Magnetization curves of an Ising model on the hcp lattice, with J₁, J₁′, J₂, J₃ and J₄

The infinite hcp lattice consists of the integer points (x, y, z) with x − y ≡ 0 mod 3 for even z and x − y ≡ 1 mod 3 for odd z, with metric R² = x² + xy + y² + 2z². Each site has a spin σ = ±1, and H = Σ J σᵢσⱼ, counting each pair once, with couplings labelled by symmetry class.

class | R² | example | pairs per site
1 | 3 | (0,0,0) to (1,1,0), Δz = 0 | 3
1′ | 3 | (0,0,0) to (1,0,1), Δz = ±1 | 3
2 | 6 | (0,0,0) to (0,2,1) | 3
3 | 8 | (0,0,0) to (0,0,2) | 1
4 | 9 | (0,0,0) to (2,1,1), Δz = ±1 | 6

Bound the least energy per site E₀ at each magnetization M from 0 to 1/3, for (J₁, J₁′, J₂, J₃, J₄) = (6, 4, 3, 3, 1).

With spatial averages M = ⟨σ⟩ and C = ⟨σᵢσⱼ⟩, the energy per site is E = 3J₁C₁ + 3J₁′C₁′ + 3J₂C₂ + J₃C₃ + 6J₄C₄. An inequality that holds in every state of a small cluster can be averaged over all the cluster's symmetry images. That makes it a linear constraint on these moments in any configuration, periodic or not. Below, a, b, c, … are the values on a cluster's sites, in order, and brackets give the classes of their pairs. Coexisting domains of two structures attain the chord between their points (M, E). Kanamori's method proves a chord to be E₀ by writing E minus the chord as a sum of nonnegative terms.

For (6, 4, 3, 3, 1), E = 18C₁ + 12C₁′ + 9C₂ + 3C₃ + 6C₄. A search of periodic cells suggests these structures, with moments (M, C₁, C₁′, C₂, C₃, C₄):
I: σ = −1 only where 2x − z ≡ 0, 2, 5 mod 6 (6-site cell); (0, −1/3, −1/9, −1/9, −1/3, −1/9); E = −10
II: σ = −1 only where 3y + z ≡ 0, 1, 4, 5 mod 9 (18-site cell); (1/9, −1/3, −1/27, −1/27, −7/9, −1/27); E = −28/3
III: σ = −1 only where x + y + 4z ≡ 0, 1, 4, 7 mod 10 (20-site cell); (1/5, −1/3, 1/15, −1/15, −3/5, 0); E = −38/5
IV: σ = −1 only where x + y − z ≡ 0 mod 3 (6-site cell); (1/3, −1/3, 1/9, 1/9, −1/3, 1/9); E = −4

On the equilateral triangle a (0,0,0), b (1,1,0), c (−1,2,0) [all pairs in class 1], ⟨(a+b+c)²⟩ = 3 + 6C₁ ≥ 1, as the sum is odd, so L₁ = 1 + 3C₁ ≥ 0.
On the 5-site cluster a (0,0,0), b (1,0,1), c (2,1,1), d (0,2,1), e (0,0,2) [bc, bd, cd in class 1; ab, be in 1′; ad, de in 2; ae in 3; ac, ce in 4], ⟨(a+b+c+d+e)²⟩ = 5 + 6C₁ + 4C₁′ + 4C₂ + 2C₃ + 4C₄ ≥ 1, so L₂ = 2 + 3C₁ + 2C₁′ + 2C₂ + C₃ + 2C₄ ≥ 0.
On the regular octahedron a (0,0,0), b (1,1,0), c (−1,2,0), d (1,0,1), e (−1,1,1), f (0,2,1) [ab, ac, bc, de, df, ef in 1; ad, ae, bd, bf, ce, cf in 1′; af, be, cd in 2], ⟨(a+b+c+d+e+f−1)²⟩ = 7 − 12M + 12C₁ + 12C₁′ + 6C₂ ≥ 1, so L₃ = 1 − 2M + 2C₁ + 2C₁′ + C₂ ≥ 0.
Chord I–II is exact, as E − (6M − 10) = L₁ + 3L₂ + 3L₃ ≥ 0.
On a (0,0,0), b (1,1,0), c (−1,2,0), d (1,0,1), e (2,1,1), f (0,2,1), g (0,0,2), k (1,1,2), l (−1,2,2), add these lines, whose means follow the arrows:
  −8(a + c + d + e + f + g + l) → −56M
  4(ac + de + df + ef + gl) + ab + bc + gk + kl → 24C₁
  4(ad + cf + dg + fl) → 16C₁′
  4(af + cd + dl + fg) → 16C₂
  4(ag + cl) → 8C₃
  4(ae + ce + eg + el) → 16C₄
  2(al + cg) − (ak + bg + bl + ck) → 0, in a further class 5, with R² = 11
Over 2⁹ states the least sum is −24, so L₄ = 3 − 7M + 3C₁ + 2C₁′ + 2C₂ + C₃ + 2C₄ ≥ 0.
Chord II–III is not proved: E − ((39/2)M − 167/14) = L₁ + (15/14)L₂ + 3L₃ + (27/14)L₄ ≥ 0 falls 3/7 short.
Chord III–IV is exact, as E − (27M − 13) = L₁ + 3L₃ + 3L₄ ≥ 0.

So in a field, with energy E − hM, M = 0 for 0 < h < 6. This leaves out the structures next to an unproved chord. A linear program at fixed M also bounds E₀, starting from the range that the one-site moment leaves each term alone (Fréchet's inequalities). The table gives its bound at the M of I, II, III and IV as larger clusters are admitted, and the worst gap there, relative to the 10 by which I beats a random arrangement with the same M, which has E = 0.

M | 0 | 1/9 | 1/5 | 1/3 | gap
each term alone (Fréchet) | −48 | −112/3 | −144/5 | −16 | 380%
plus L on ≤ 3 sites | −36 | −88/3 | −24 | −16 | 260%
plus L on ≤ 5 sites | −18 | −16 | −72/5 | −12 | 80%
plus L on ≤ 6 sites | −10 | −28/3 | −44/5 | −8 | 40%
plus L on ≤ 9 sites | −10 | −28/3 | −38/5 | −4 | 0

The searches whose results were kept took 1 s.